Weighted clusters for the spin-1/2 XXZ model on a six-coordinated hexagonal net, J = (−1, −0.2), Δ = −2

Spins 1/2 sit on an infinite six-coordinated hexagonal net. Its 3D cell has three sites (A1 to A3), and A2(0,−1,0) is A2 shifted by (0,−1,0) cells. Each cell's nine bonds form two symmetry classes:
class 1, J₁ = −1: A1–A2, A1–A2(0,−1,0), A1–A3, A1–A3(−1,−1,0), A2–A3(0,0,−1), A2–A3(−1,0,−1) (making a connected net)
class 2, J₂ = −0.2: A1–A1(1,1,0), A2–A2(0,1,0), A3–A3(1,0,0) (making chains)
H = Σ J (SˣᵢSˣⱼ + SʸᵢSʸⱼ + Δ SᶻᵢSᶻⱼ) counts each bond once, with Δ = −2 and ħ = 1. Bound the ground-state energy per site, e.

Bounds are rounded outwards (lower ones down, upper ones up). Unless stated otherwise, gaps and percentages come from the printed numbers.

Let t₁, t₂ be the means of ⟨SˣSˣ + SʸSʸ⟩ over each class and z₁, z₂ those of ⟨SᶻSᶻ⟩ over each class. Then e = −2t₁ − 0.2 t₂ + 4z₁ + 0.4 z₂. One bond splits by its total Sᶻ, with levels −1, 0, 0.5 in class 1; −0.2, 0, 0.1 in class 2. Term by term, e ≥ −2 × 1 − 0.2 = −2.2000.

Any state bounds e from above. These repeat a unit along the given cell vectors, perhaps with commuting or disjoint gates on top, so that interval arithmetic can evaluate them on the infinite lattice.
optimized unit | repeated by | e ≤
six unentangled spins | (1,0,0) (0,1,0) (0,0,2) | −0.9 + 10⁻⁶
six spins with 18 commuting gates exp(−iθSᶻSᶻ), one a bond, in local axes | (1,0,0) (0,1,0) (0,0,2) | −0.9910
one 12-site cluster | (1,2,0) (1,0,0) (0,0,2) | −0.9516
one 12-site cluster joined by three 4-site gates | (1,2,0) (1,0,0) (0,0,2) | −0.9866

For Anderson's cluster bound, spread one cell's total couplings, −6 for t₁, −0.6 for t₂, 12 for z₁ and 1.2 for z₂, over the matching terms in a cluster, to make an operator W. Averaged over its symmetry copies, ⟨W⟩ = 3e in the ground state, so e ≥ λ/3 for its lowest eigenvalue λ. The weights can be tuned, and other terms added with weights that cancel over equivalent places, since neither changes that average. These are six of 50 clusters tried with tuned weights, each the best trade-off of bound and simplicity in its size range, except V, picked as a weaker contrast:
I, A1 with four of its six neighbours: A1, A2, A2(0,−1,0), A3, A3(−1,−1,0)
II, A1 with its six neighbours: A1, A3, A3(−1,−1,0), A1(1,1,0), A1(−1,−1,0), A2, A2(0,−1,0)
III, a triangle with six of its twelve neighbours: A1, A2, A2(0,−1,0), A3(0,0,−1), A3(−1,−1,−1), A3(−1,0,−1), A3(0,−1,−1), A1(0,1,0), A1(0,−1,0)
IV, a triangle with eight of its twelve neighbours: A1, A2, A2(0,−1,0), A3(0,0,−1), A3(−1,−1,−1), A3(−1,0,−1), A3(0,−1,−1), A1(0,1,0), A1(0,−1,0), A3, A3(−1,−1,0)
V, a class-2 bond with seven of its nine neighbours and three further sites: A1, A1(1,1,0), A3, A2, A2(1,0,0), A3(0,0,−1), A3(1,1,0), A3(−1,−1,0), A1(−1,−1,0), A1(2,2,0), A3(1,0,−1), A3(−1,0,−1)
VI, a triangle with ten of its twelve neighbours and one further site: A1, A2, A2(0,−1,0), A3(0,0,−1), A3(−1,−1,−1), A1(0,0,−1), A1(1,1,0), A1(−1,−1,0), A3, A3(−1,−1,0), A3(−1,0,−1), A3(0,−1,−1), A1(0,1,0), A1(0,−1,0)

The table has certified lower bounds on e, with the number of free weights in brackets. The gap is from a row's best bound to the best trial state's energy, relative to that energy's magnitude, 0.9910.
cluster | sites | bonds by class | equal weights | tuned weights | added pair terms | added four-site terms | gap | seconds
I | 5 | 4+1 | −1.0665 | −1.0651 (2) | none free | none free | 7.5% | 0.1
II | 7 | 6+3 | −1.2131 | −1.0449 (6) | none free | none free | 5.4% | 0.3
III | 9 | 8+3 | −1.0665 | −1.0190 (8) | −1.0157 (14) | not run | 2.5% | 0.6
IV | 11 | 10+3 | −1.0679 | −1.0134 (10) | −1.0073 (24) | not run | 1.6% | 2
V | 12 | 12+5 | −1.1590 | −1.0772 (14) | −1.0658 (28) | not run | 7.5% | 5
VI | 14 | 14+5 | −1.1233 | −1.0107 (16) | −1.0040 (52) | not run | 1.3% | 45
On VI, tuned weights close 85% of the gap from −1.1233 and added pair terms 5.1%. The 11 sites of IV beat the 12 of V by 0.0585.

Number the sites of IV from 1 to 11. Each row's terms share its weight evenly.
for | terms | equal weight | mean in a ground state of that W | tuned weight
t₁ | 1–2, 1–3 | −1.2 | 0.076 | −1.572
t₁ | 1–10, 1–11 | −1.2 | 0.176 | −0.935
t₁ | 2–4, 3–5 | −1.2 | 0.188 | −0.943
t₁ | 2–6, 3–7 | −1.2 | 0.188 | −0.944
t₁ | 2–8, 3–9 | −1.2 | 0.155 | −1.606
t₂ | 2–3 | −0.2 | 0.016 | −0.938
t₂ | 4–6, 5–7 | −0.4 | 0.042 | 0.338
z₁ | 1–2, 1–3 | 2.4 | −0.173 | 4.298
z₁ | 1–10, 1–11 | 2.4 | −0.225 | 0.587
z₁ | 2–4, 3–5 | 2.4 | −0.212 | 3.384
z₁ | 2–6, 3–7 | 2.4 | −0.212 | 3.384
z₁ | 2–8, 3–9 | 2.4 | −0.206 | 0.347
z₂ | 2–3 | 0.4 | 0.147 | −1.527
z₂ | 4–6, 5–7 | 0.8 | 0.208 | 2.727
Equal weights let t₁ be 0.076 on 1–2 but 0.188 on the equivalent 2–6. Tuning gives these two terms the weights −0.79 and −0.47, and both means become 0.129 in a mixture of the tuned W's lowest states. For total Sᶻ = 1/2, 3/2, 5/2, 7/2, 9/2, W's lowest levels are −3.0400, −3.0399, −2.9124, −2.7085, 0.1575, and no other sector goes below the least of them. With these rounded weights, interval Cholesky factorization proves W ≥ −3.0400, so e ≥ −1.0134.

That optimum still tells apart operators that the lattice makes equivalent. Added terms equalize the sets (a), (b) and (c) in turn, each the best of up to four tried, using five of the 14 further free weights.
set | added terms | mean just before its turn | weight
(a) | SˣSˣ + SʸSʸ on 1–8, 1–9 | 0.042 | −0.028
(a) | SˣSˣ + SʸSʸ on 4–5 | 0.017 | −0.149
(a) | SˣSˣ + SʸSʸ on 10–11 | 0.057 | 0.177
(b) | Sᶻ₂Sᶻ₅, Sᶻ₃Sᶻ₄ | −0.192 | 0.568
(b) | Sᶻ₈Sᶻ₁₀, Sᶻ₉Sᶻ₁₁ | −0.205 | −0.568
(c) | SˣSˣ + SʸSʸ on 1–6, 1–7 | 0.035 | −0.249
(c) | SˣSˣ + SʸSʸ on 2–11, 3–10 | 0.051 | 0.262
(c) | SˣSˣ + SʸSʸ on 4–8, 5–9 | 0.040 | −0.013
The 14 earlier weights are now −1.524, −1.024, −1.073, −0.951, −1.428, −0.999, 0.399, 4.729, 0.737, 2.659, 2.983, 0.892, −1.232, 2.432. With this rounding, W ≥ −3.0318, so e ≥ −1.0106, a gain of 0.0028. With unrounded weights, the three steps bring 42%, 34% and 25% of the gain (101% in all, owing to rounding). The table's −1.0073 comes from a separate certificate, with all 24 free weights tuned to seven decimals.

The best lower bound is the table's entry for VI with added pair terms, whose certificate isn't printed. So −1.0040 ≤ e ≤ −0.9910, which is 0.0910 to 0.1040 below the unentangled state's −0.9. Diagonalizing 15 sites with periods (1,2,0) (1,0,1) (1,−1,−1) gives an uncertified −0.8510, which the upper bound rules out for the infinite lattice.
uncertified mean | optimum of cluster VI | best trial state | difference × coefficient in e
t₁ | 0.1123 | 0.0849 | 0.0548
t₂ | 0.0240 | 0.0072 | 0.0034
z₁ | −0.2136 | −0.2269 | −0.0532
z₂ | 0.1997 | 0.2197 | 0.0080
The last column adds up to 0.0130, which is cluster VI's gap.

Retuning cluster IV, without added terms, at other values of Δ gives these bounds, beside its uncertified means:
Δ | e ≥ | t₁ | t₂ | z₁ | z₂
−3.5 | −1.6331 | 0.06 | 0.01 | −0.24 | 0.24
−3 | −1.4190 | 0.07 | 0.01 | −0.23 | 0.23
−2.5 | −1.2105 | 0.09 | 0.01 | −0.23 | 0.22
−1.5 | −0.8459 | 0.20 | 0.10 | −0.15 | 0.10
−1 | −0.7477 | 0.28 | 0.22 | −0.08 | −0.02
0 | −0.6241 | 0.29 | 0.27 | −0.05 | −0.03
Used as a trial state at another Δ, the original ground state has energy e + (−2z₁ − 0.2 z₂)(Δ + 2), which can't be below that row's bound. Since e ≤ −0.9910, Δ = −1.5 gives 2z₁ + 0.2 z₂ ≤ (−0.8459 + 0.9910)/(−0.5) ≤ −0.290 and Δ = −3 gives 2z₁ + 0.2 z₂ ≥ (−1.4190 + 0.9910)/1 ≥ −0.428.